Bounds on the spin states of a ligand-bridged chain of three spin-1 ions

The cluster has eight orbitals and 10 electrons, with model parameters in eV:
- ions A, B and C: orbitals d₁ and d₂ at ε = −8; U = 6, J = 1
- ligands L and M: orbital p at ε = −3; U = 3
Each atom has Σ εᵢnᵢ + U Σ nᵢ↑nᵢ↓, plus Kanamori's (U − 5J/2)nᵢnⱼ − 2J Sᵢ·Sⱼ + J(c†ᵢ↑c†ᵢ↓cⱼ↓cⱼ↑ + h.c.) for each pair of its orbitals. The hopping −t Σσ (c†ᵢσ cⱼσ + h.c.) has t = 1 for A(d₁)–L(p), B(d₁)–L(p), B(d₁)–M(p) and C(d₁)–M(p).

E(S) is this finite model's lowest energy with total spin S, measured from −45 eV, the rounded minimum without hopping. Which spin is lowest, and how much of the Hilbert space does a proof need?

Bounds are rounded outwards (lower ones down, upper ones up, after a tiny safety margin that can shift even round values). Unless stated otherwise, differences and percentages come from the printed numbers.

Write n(s) for an atom with n electrons and spin s. The atomic multiplets used below are
- A, B and C: 1(1/2) at −8; 2(1) at −13; 2(0) at −11; 3(1/2) at −11
- L and M: 0(0) at 0; 1(1/2) at −3; 2(0) at −3

Sort the states of spin S into classes by the multiplet on each atom, merging classes that differ by a symmetry of the bond pattern. If a state's parts have lengths xₖ, then ⟨H⟩ ≥ Σ fₖxₖ² − 2Σ τₖₗxₖxₗ, where fₖ is class k's atomic energy and τₖₗ, for l < k, is the norm of the hopping between two classes. So this comparison matrix's lowest eigenvalue bounds E(S) from below. H also conserves the parity of the electron count in each of {A(d₁), L(p), B(d₁), M(p), C(d₁)}, A(d₂), B(d₂) and C(d₂), so each parity sector can have its own matrix, and E(S) is at least the least of their bounds. Numerically a lowest state lies in (odd, odd, odd, odd) for S = 1 and 3. There the matrix has 37 classes for S = 1 and six classes for S = 3, of which the table lists the main ones.

class | A L B M C | f | τ to earlier rows, S = 1 | τ to earlier rows, S = 3 | x² at the bound, S = 1 | true weight
1 | 2(1) 2(0) 2(1) 2(0) 2(1) | 0 | – | – | 0.377 | 0.546
2 | 2(1) 2(0) 2(0) 2(0) 2(1) | 2 | – | no such state | 0.037 | <10⁻⁵
3 | 2(1) 2(0) 2(1) 2(0) 2(0) | 2 | – | no such state | 0.030 | 0.0003
4 | 2(1) 2(0) 3(1/2) 1(1/2) 2(1) | 2 | 1.41 to 1, 1.41 to 2 | 1.41 to 1 | 0.166 | 0.156
5 | 3(1/2) 1(1/2) 2(1) 2(0) 2(1) | 2 | 1.41 to 1, 1.00 to 3 | 1.41 to 1 | 0.204 | 0.208
6 | 3(1/2) 2(0) 2(1) 1(1/2) 2(1) | 2 | – | – | 0.012 | 0.004
7 | 2(1) 1(1/2) 3(1/2) 2(0) 2(0) | 4 | 1.00 to 3 | no such state | 0.007 | 0.00003
8 | 3(1/2) 1(1/2) 2(0) 2(0) 2(1) | 4 | 1.41 to 2 | no such state | 0.017 | 0.0009
9 | 3(1/2) 1(1/2) 2(1) 1(1/2) 3(1/2) | 4 | 1.41 to 5 | 1.41 to 5 | 0.027 | 0.019
10 | 3(1/2) 1(1/2) 2(1) 2(0) 2(0) | 4 | 1.00 to 3, 1.41 to 9 | no such state | 0.008 | 0.00005
11 | 3(1/2) 1(1/2) 3(1/2) 1(1/2) 2(1) | 4 | 1.00 to 4, 1.00 to 5, 1.00 to 6, 1.00 to 7, 1.00 to 8 | 1.00 to 4, 1.00 to 5, 1.00 to 6 | 0.054 | 0.032
12 | 3(1/2) 0(0) 3(1/2) 2(0) 2(1) | 7 | 1.22 to 4, 1.22 to 5, 0.707 to 8 | no such state | 0.020 | 0.016
13 | 3(1/2) 2(0) 1(1/2) 2(0) 2(1) | 7 | 1.22 to 5, 1.22 to 6, 0.707 to 8 | no such state | 0.009 | 0.006
14 | 3(1/2) 1(1/2) 3(1/2) 0(0) 3(1/2) | 9 | 1.73 to 9, 1.22 to 11, 1.00 to 12 | no such state | 0.006 | 0.003
the rest | … | … | … | … | 0.026 | 0.009

With their entries unrounded, the whole matrices' lowest eigenvalues are at least −1.980 and −1.415. Next, keep all states below a cut in f. Alone they give an upper bound. Keeping their coupling to the rest, whose own block is replaced by floors from its comparison matrix, gives a lower bound. For S = 1 the cuts keep 3, 57, 240 and 927 of 1512 states. The last row is a verified diagonalization, and the others took 24 s in all.

method | E(0) | E(1) | E(2) | E(3)
classes by charge alone | ≥ −2.936 | ≥ −2.937 | ≥ −2.690 | ≥ −1.451
classes by multiplet | ≥ −2.342 | ≥ −2.410 | ≥ −2.289 | ≥ −1.451
classes by multiplet and parity | ≥ −1.955 | ≥ −1.980 | ≥ −1.931 | ≥ −1.415
cut at 1 eV | [−1.955, 0.001] | [−1.980, 0.001] | [−1.931, 0.001] | [−1.415, 0.001]
cut at 3 eV | [−1.955, −1.236] | [−1.980, −1.236] | [−1.931, −1.236] | [−1.415, −1.236]
cut at 6 eV | [−1.865, −1.412] | [−1.857, −1.413] | [−1.620, −1.413] | [−1.415, −1.414]
cut at 10 eV | [−1.586, −1.585] | [−1.625, −1.624] | [−1.555, −1.554] | [−1.415, −1.414]
all states | [−1.5856, −1.5855] | [−1.6242, −1.6241] | [−1.5550, −1.5549] | [−1.4143, −1.4142]

For S = 1 the multiplet bound in the sector shown misses the last row's upper end by 0.3559 eV, or 22% of |E(1)|, which measures the gain from hopping. Making the true state's couplings between classes all negative accounts for <0.1% of the unrounded slack; that part is interference around loops of classes. The ground state is a triplet, and the singlet is 38.5 to 38.7 meV higher. Given its upper bound, the rows down to the cut at 10 eV already exclude the other spins shown.

With every hopping scaled, the bound by multiplet and parity and a numerical eigenvector give these brackets.

factor | E(0) | E(1) | E(2) | E(3) | width/|E(1)|
0.25 | [−0.1255, −0.1220] | [−0.1255, −0.1223] | [−0.1255, −0.1216] | [−0.12051, −0.12050] | 2.6%
0.5 | [−0.505, −0.459] | [−0.506, −0.464] | [−0.504, −0.455] | [−0.44091, −0.44090] | 9.1%
1.5 | [−4.008, −3.104] | [−4.104, −3.200] | [−3.892, −3.063] | [−2.58666, −2.58665] | 28%
2 | [−6.353, −4.877] | [−6.531, −5.024] | [−6.080, −4.867] | [−3.84162, −3.84161] | 30%